Weighted cluster bounds for the extended Hubbard model on a two-dimensional net with four-rings and two sites per cell at n = 1/3

Spin-½ electrons move on an infinite two-dimensional lattice with sites A and B in each cell. Each cell's bonds, with the far end's cell offset in brackets, are of two types:
  α: A–B, A–B(0,1)
  β: B–B(1,0), B–B(1,1)
Coordination numbers are 2 for A, and 6 for B.

  H = Σ_bonds [−t T_ij + V n_i n_j] + Σ_sites U d_i,

with T_ij = Σ_σ (c†_iσ c_jσ + h.c.), n_i = n_i↑ + n_i↓ and d_i = n_i↑ n_i↓. Here t = 1, V = 3 and U = 1. There are n = 1/3 electrons per site, or 2/3 per cell, and e is the ground-state energy per site. How well do clusters of 2 to 8 sites bound e from below?

Bounds are rounded outwards (lower ones down, upper ones up), and levels are rounded down unless marked “about”. Unless stated otherwise, gaps and percentages come from the printed numbers.

Single bonds. Sharing each site's terms equally among its bonds writes H − μ Σ n_i, with μ = −3.5, as a sum of two-site operators h.
  α, 2 per cell (1 = A, 2 = B): h = −T_12 + 3 n_1 n_2 + 0.5 d_1 + (1/6) d_2 + 1.75 n_1 + (7/12) n_2. Its covalent and two ionic singlets form [[16/3, −√2, −√2], [−√2, 4, 0], [−√2, 0, 4/3]]. With N = 0 to 4 electrons the lowest levels are 0, 7/6 − (1/12)√193 ≥ 0.0089, 11/3 − (1/3)√73 ≥ 0.8186, 103/12 and 52/3.
  β, 2 per cell (1 = B, 2 = B): h = −T_12 + 3 n_1 n_2 + (1/6)(d_1 + d_2) + (7/12)(n_1 + n_2). Its covalent and even ionic singlets form [[25/6, −2], [−2, 4/3]]. The levels are 0, −5/12, 2.75 − (1/12)√865 ≥ 0.2990, 83/12 and 44/3.
A cell has ⟨Σ n_i⟩ = 2/3, so e ≥ [2 × (0) + 2 × (−0.4167) − 3.5 × 2/3]/2 ≥ −1.5834.

Upper bounds come from trial states. Uncorrelated sites, filled at random so as to minimize just the on-site terms, have energy 2/3. A Hartree–Fock state in a tripled cell (local spins up to 0.27, hardly any net spin, densities that differ by up to 0.30 on equivalent sites) gives e ≤ −0.4670. Separate strips holding 5/6 of the bonds, in matrix-product states of bond dimension 120, give e ≤ −0.4717. A gap is the distance from a lower bound to −0.4717, relative to the energy 2/3 + 0.4717 ≈ 1.1384 gained over the uncorrelated sites.

Anderson's clusters. Averaging a ground state over the lattice's symmetries keeps its energy and gives equivalent terms equal means. So if a cluster operator h has the same total coefficient, for each type of term, as one cell of H − μ Σ n_i, then 2e − (2/3)μ = ⟨h⟩, which is at least the lowest level λ of h over all sectors of particle number and Sᶻ. Each bound has its own best μ, and a cluster's means refer to a mixture of the lowest states of h with the right density. The table gives the lower bound on e when each total is shared equally, and when the shares are optimized. Sites are named by position, so B10 is site B of cell (1,0).
row | sites | shape | bonds | largest sector | equal weights | optimized | gap | seconds
(a) | A00 B00 B11 | path | 1α 1β | 9 | −1.4250 | −1.3846 | 80% | <0.1
(b) | A00 B00 B01 B11 | 4-ring | 2α 2β | 36 | −1.1504 | −1.1488 | 59% | <0.1
(c) | B00 A10 B10 B11 B21 | three 4-rings | 2α 4β | 100 | −1.1309 | −1.1009 | 55% | 0.1
(d) | A00 B00 B01 A10 B10 B11 | two 4-rings | 4α 3β | 400 | −1.0625 | −1.0445 | 50% | 0.3
(e) | A00 B00 B01 A10 B10 B11 B21 | four 4-rings | 4α 5β | 1225 | −0.9583 | −0.9264 | 40% | 2
(f) | B00 A10 B10 B11 A20 B20 B21 B31 | six 4-rings | 4α 7β | 4900 | −0.9180 | −0.8764 | 36% | 9
(g) | B00 B01 A10 B10 A11 B11 B21 B22 | three 4-rings, three dangling sites | 3α 6β | 4900 | −0.9539 | −0.8344 | 32% | 11
At equal size, optimized (g) beats (f) despite having fewer bonds.

Number the sites as listed, from 1. Row (a) has bonds α 12, β 23. Its optimized weights, at μ = −0.54, round to
  h = −2 T_12 − 2 T_23 + d_1 + 0.19 d_2 + 0.81 d_3 + 6 n_1 n_2 + 6 n_2 n_3 + 0.54 n_1 + 0.88 n_2 − 0.34 n_3.
With 0, 1, 2, … electrons the lowest levels are about 0.00, −2.409, −2.408, −0.38, 1.33, 26.46, 52.16. The proved minimum gives e ≥ [−2.4093 − 0.54 × 2/3]/2 ≥ −1.3847. A separate certificate, not shown, has less rounded coefficients, and its own minimum over all particle numbers gives −1.3846.

Row (c) has bonds α 23 24, β 13 14 35 45. Its optimized weights, at μ = −1.37, round to
  h = −2(T_23 + T_24)/2 − 2(T_13 + T_14 + T_35 + T_45)/4 + d_2 + 0.13(d_1 + d_5)/2 + 0.87(d_3 + d_4)/2 + 6(n_2 n_3 + n_2 n_4)/2 + 6(n_1 n_3 + n_1 n_4 + n_3 n_5 + n_4 n_5)/4 + 1.37 n_2 + 0.32(n_1 + n_5)/2 + 1.05(n_3 + n_4)/2.
The levels are about 0.00, −1.09, −1.288, −0.30, 0.22, 1.51, 3.79, 15.92, 26.49, 40.20, 55.48. The proved minimum gives e ≥ [−1.2884 − 1.37 × 2/3]/2 ≥ −1.1009.

Row (d) has bonds α 12 13 45 46, β 25 26 36. Its optimized weights, at μ = 0.489, round to
  h = −1.239(T_12 + T_46)/2 − 0.761(T_13 + T_45)/2 − 1.288(T_25 + T_36)/2 − 0.712 T_26 + (d_1 + d_4)/2 + 0.938(d_2 + d_6)/2 + 0.062(d_3 + d_5)/2 + 3.886(n_1 n_2 + n_4 n_6)/2 + 2.114(n_1 n_3 + n_4 n_5)/2 + 3.123(n_2 n_5 + n_3 n_6)/2 + 2.877 n_2 n_6 − 0.489(n_1 + n_4)/2 − 0.054(n_2 + n_6)/2 − 0.435(n_3 + n_5)/2.
The levels are about 0.00, −1.57, −2.415, −2.413, −2.414, −1.50, −0.86, 3.60, 6.69, 13.34, 21.25, 34.03, 48.04. The proved minimum gives e ≥ [−2.4149 + 0.489 × 2/3]/2 ≥ −1.0445.

Row (g) has bonds α 34 36 56, β 14 16 26 47 67 68. In its certificate, at μ = 0.19, h is the sum over rows of the coefficient times the average of the operators.
operators | equal share | mean at equal shares (uncertified) | optimized coefficient, rounded
T_ij on α bonds, total −2:
  T_34 | 1/3 | 0.81 | −0.43
  T_36 | 1/3 | 0.77 | −0.84
  T_56 | 1/3 | 0.83 | −0.73
T_ij on β bonds, total −2:
  T_14, T_47 | 1/3 | 0.50 | −0.17
  T_16, T_67 | 1/3 | 0.47 | −0.82
  T_26, T_68 | 1/3 | 0.42 | −1.01
d_i on A, total 1:
  d_3 | 1/2 | 0.05 | 0.71
  d_5 | 1/2 | 0.02 | 0.29
d_i on B, total 1:
  d_1, d_7 | 1/3 | 0.01 | 0.55
  d_2, d_8 | 1/3 | 0.002 | 0.23
  d_4 | 1/6 | 0.06 | 0.09
  d_6 | 1/6 | 0.10 | 0.13
n_i n_j on α bonds, total 6:
  n_3 n_4 | 1/3 | 0.05 | 0.98
  n_3 n_6 | 1/3 | 0.08 | 2.98
  n_5 n_6 | 1/3 | 0.05 | 2.04
n_i n_j on β bonds, total 6:
  n_1 n_4, n_4 n_7 | 1/3 | 0.03 | 0.97
  n_1 n_6, n_6 n_7 | 1/3 | 0.04 | 2.75
  n_2 n_6, n_6 n_8 | 1/3 | 0.02 | 2.28
n_i on A, total −0.19:
  n_3 | 1/2 | 0.41 | −0.05
  n_5 | 1/2 | 0.41 | −0.14
n_i on B, total −0.19:
  n_1, n_7 | 1/3 | 0.15 | −0.73
  n_2, n_8 | 1/3 | 0.11 | −0.29
  n_4 | 1/6 | 0.48 | −0.17
  n_6 | 1/6 | 0.53 | 1
The levels are about 0.00, −1.20, −1.796, −1.795, −1.794, −1.755, −1.791, −1.785, −1.790, −1.791, −1.786, −1.63, −1.04, 2.72, 6.68, 27.88, 49.24. The proved minimum gives e ≥ [−1.7961 + 0.19 × 2/3]/2 ≥ −0.8348. A separate certificate with less rounded coefficients gives −0.8344. Equal weights let ⟨n_6⟩ exceed ⟨n_2⟩ by 0.42, and the optimum brings both to about 0.33.

Reweighting (g) gains 0.1195, or 25% of its gap at equal weights. By the unrounded bounds of separate runs, reweighting only n_i gives 66% of that gain, only d_i gives 28%, only n_i n_j gives 6% and only T_ij gives 1%. Reweighting all but n_i gives 50%, all but d_i gives 98%, all but n_i n_j gives 90% and all but T_ij gives 77%.

The gap 0.3627 of (g) splits among the terms of H by the difference of their uncertified means:
term | coefficient per site | mean in the bound | in the best trial state | part of the gap
T_ij on α bonds | −1 | 0.5784 | 0.4504 | 0.128
T_ij on β bonds | −1 | 0.4963 | 0.1991 | 0.297
d_i on A | 0.5 | 0.0164 | 0.0160 | −0.0002
d_i on B | 0.5 | 0.0441 | 0.0180 | −0.013
n_i n_j on α bonds | 3 | 0.0322 | 0.0289 | −0.010
n_i n_j on β bonds | 3 | 0.0378 | 0.0247 | −0.039

Result: −0.8344 ≤ e ≤ −0.4717, a gap of 32%. The lower bound comes from the separate certificate for row (g).